Order of two Bloch levels at S in an orthorhombic lattice with space group Pmmn

A particle in the infinite continuum has H = −∇² + V, with

V = −0.6 C₁ − 0.8 C₂ − 0.6 C₃
C₁ = cos z
C₂ = sin x sin z
C₃ = sin y sin z

The coordinates are the phases bᵢ·r of the cell's reciprocal basis, so ∇² = ∂x² + 1.5∂y² + 2∂z², with energies in units of ħ²b₁²/2m. Reciprocal vectors G = (h, j, l) have integer entries, and |G|² = h² + 1.5j² + 2l².

At Bloch vector k = (1/2, 1/2, 0), sector A is even under (x, y, z) → (x, −y + π, z), and odd under (−x + π, y, z). Sector B is odd under (−x + π, y, z) and (x, −y + π, z). Bound their lowest levels, E_A and E_B, and Δ = E_B − E_A.

Bounds are rounded outwards (lower ones down, upper ones up). Percentages, and bounds on Δ for this V, come from the printed numbers.

Term by term V ≥ −(0.6×1 + 0.8×1 + 0.6×1) = −2, and subdividing the cell proves V ≥ v = −1.53.

Sector A has symmetrized waves of kinetic energy 0.625, 2.625, 2.625, …, of which nine are needed.

function | kinetic energy t | mean square
f₁ = cos(x/2 + y/2) − sin(x/2 − y/2) | 0.625 | 1
f₂ = cos(x/2 + y/2) cos z − sin(x/2 − y/2) cos z | 2.625 | 1/2
f₃ = cos(x/2 + y/2) sin z − sin(x/2 − y/2) sin z | 2.625 | 1/2
f₄ = sin(3x/2 + y/2) sin z + cos(3x/2 − y/2) sin z | 4.625 | 1/2
f₅ = sin(x/2 + 3y/2) sin z − cos(x/2 − 3y/2) sin z | 5.625 | 1/2
f₆ = cos(x/2 + y/2) cos 2z − sin(x/2 − y/2) cos 2z | 8.625 | 1/2
f₇ = cos(x/2 + y/2) sin 2z − sin(x/2 − y/2) sin 2z | 8.625 | 1/2
f₈ = sin(3x/2 + y/2) sin 2z + cos(3x/2 − y/2) sin 2z | 10.625 | 1/2
f₉ = sin(x/2 + 3y/2) sin 2z − cos(x/2 − 3y/2) sin 2z | 11.625 | 1/2

C₁f₁ = f₂
C₂f₁ = −(1/2) f₃ + (1/2) f₄
C₃f₁ = (1/2) f₃ + (1/2) f₅
Vf₁ = −0.6 f₂ + 0.1 f₃ − 0.4 f₄ − 0.3 f₅
C₁f₂ = (1/2) f₁ + (1/2) f₆
C₂f₂ = −(1/4) f₇ + (1/4) f₈
C₃f₂ = (1/4) f₇ + (1/4) f₉
Vf₂ = −0.3 f₁ − 0.3 f₆ + 0.05 f₇ − 0.2 f₈ − 0.15 f₉

So f₁ has energy θ = 0.625, and squared couplings (after normalization) w₂ = 0.6²/2 = 0.18, w₃ = 0.1²/2 = 0.005, w₄ = 0.4²/2 = 0.08 and w₅ = 0.3²/2 = 0.045. Orthogonal to f₁ and f₂, H ≥ t + v ≥ 2.625 − 1.53 = 1.095. So E = 0.488 is a lower bound if the Schur complement of H − E on f₁ and f₂ is nonnegative. Each other function lowers that by at most the product of its couplings over t + v − E, which leaves [[a, b], [b, c]], with
a = 0.137 − 0.005/0.607 − 0.08/2.607 − 0.045/3.607 ≥ 0.0856
c = 1.0685 − 0.04625/6.607 − 0.02/8.607 − 0.01125/9.607 ≥ 1.058
b = −0.3
As a > 0 and ac ≥ b², E_A ≥ 0.488. From above, f₁ + u f₂ has energy (0.625 − 0.6 u + 1.3125 u²)/(1 + 0.5 u²), and u = 0.29 gives E_A ≤ 0.539.

Sector B starts at t = 0.625, 2.625, 2.625, …, of which eleven are needed.

function | t | mean square
g₁ = sin(x/2 + y/2) − cos(x/2 − y/2) | 0.625 | 1
g₂ = cos(3x/2 + y/2) + sin(3x/2 − y/2) | 2.625 | 1
g₃ = sin(x/2 + y/2) sin z − cos(x/2 − y/2) sin z | 2.625 | 1/2
g₄ = sin(x/2 + y/2) cos z − cos(x/2 − y/2) cos z | 2.625 | 1/2
g₅ = cos(x/2 + 3y/2) − sin(x/2 − 3y/2) | 3.625 | 1
g₆ = cos(3x/2 + y/2) sin z + sin(3x/2 − y/2) sin z | 4.625 | 1/2
g₇ = cos(x/2 + 3y/2) sin z − sin(x/2 − 3y/2) sin z | 5.625 | 1/2
g₈ = sin(x/2 + y/2) sin 2z − cos(x/2 − y/2) sin 2z | 8.625 | 1/2
g₉ = sin(x/2 + y/2) cos 2z − cos(x/2 − y/2) cos 2z | 8.625 | 1/2
g₁₀ = cos(3x/2 + y/2) cos 2z + sin(3x/2 − y/2) cos 2z | 10.625 | 1/2
g₁₁ = cos(x/2 + 3y/2) cos 2z − sin(x/2 − 3y/2) cos 2z | 11.625 | 1/2

C₁g₁ = g₄
C₂g₁ = −(1/2) g₃ − (1/2) g₆
C₃g₁ = −(1/2) g₃ − (1/2) g₇
Vg₁ = 0.7 g₃ − 0.6 g₄ + 0.4 g₆ + 0.3 g₇
C₁g₃ = (1/2) g₈
C₂g₃ = −(1/4) g₁ − (1/4) g₂ + (1/4) g₉ + (1/4) g₁₀
C₃g₃ = −(1/4) g₁ − (1/4) g₅ + (1/4) g₉ + (1/4) g₁₁
Vg₃ = 0.35 g₁ + 0.2 g₂ + 0.15 g₅ − 0.3 g₈ − 0.35 g₉ − 0.2 g₁₀ − 0.15 g₁₁

Here θ = 0.625, and w₃ = 0.7²/2 = 0.245, w₄ = 0.6²/2 = 0.18, w₆ = 0.4²/2 = 0.08 and w₇ = 0.3²/2 = 0.045. Keeping g₁ and g₃, with E = 0.258 below 2.625 − 1.53:
a = 0.367 − 0.18/0.837 − 0.08/2.837 − 0.045/3.837 ≥ 0.112
c = 1.1835 − 0.04/0.837 − 0.0225/1.837 − 0.10625/6.837 − 0.02/8.837 − 0.01125/9.837 ≥ 1.1045
b = 0.35
As a > 0 and ac ≥ b², E_B ≥ 0.258. From above, g₁ + u g₃ has energy (0.625 + 0.7 u + 1.3125 u²)/(1 + 0.5 u²), and u = −0.33 gives E_B ≤ 0.510.

So far −0.281 ≤ Δ ≤ 0.022, which leaves the order open. Now let P project on a sector's n functions of least kinetic energy, listed above or not. Ritz's upper bound ignores the rest. Schur's lower bound keeps the couplings to them, but lowers V to −1.53 among them. Aronszajn's lowers W = V + 1.53 ≥ 0 to WP(PWP)⁻¹PW, and also bounds the second level, which Temple's inequality needs.

sector | n | Ritz (upper) | Schur | Aronszajn | Temple | (upper − best lower)/splitting | time
A | 1 | 0.63 | 0.33 | 0.37 | −0.04 | 238% | 5 ms
A | 4 | 0.537 | 0.493 | 0.495 | 0.451 | 38% | 4 ms
A | 10 | 0.5091 | 0.5080 | 0.5080 | 0.5043 | 1.0% | 5 ms
A | 28 | 0.508249 | 0.508200 | 0.508201 | 0.507916 | 0.044% | 8 ms
A | 63 | 0.50820629 | 0.50820595 | 0.50820595 | 0.50820203 | 0.00031% | 14 ms
B | 1 | 0.63 | 0.14 | 0.23 | −0.55 | 366% | 5 ms
B | 4 | 0.430 | 0.385 | 0.387 | 0.340 | 39% | 5 ms
B | 10 | 0.4022 | 0.3981 | 0.3983 | 0.3867 | 3.6% | 5 ms
B | 28 | 0.398884 | 0.398830 | 0.398831 | 0.398518 | 0.048% | 8 ms
B | 63 | 0.39883662 | 0.39883612 | 0.39883613 | 0.39883086 | 0.00045% | 14 ms

Hence −0.10937016 ≤ Δ ≤ −0.10936933, and B is lower. Among all the levels at this k (uncertified), E_A is shared by bands 3 and 4 and E_B is shared by bands 1 and 2.

First-order perturbation theory gives Δ = 0, missing the splitting. Second order gives 0.625 − 0.185/2 − 0.08/4 − 0.045/5 ≈ 0.5035 for A, which is provably too low, by about 4.3% of |Δ|. For B it gives 0.625 − 0.425/2 − 0.08/4 − 0.045/5 ≈ 0.3835, which is provably too low, by about 14% of |Δ|.

By Hellmann–Feynman, ⟨C⟩ is a level's slope in that term's amplitude. Every term has mean 0 in f₁ and g₁. The means in the converged states are uncertified, and the last column is proved.

term | mean in state A | in state B | Δ without the term
C₁ | 0.27 | 0.25 | [−0.117, −0.116]
C₂ | 0.07 | 0.20 | [−0.000001, 0.000001]
C₃ | 0.01 | 0.19 | [−0.000001, 0.000001]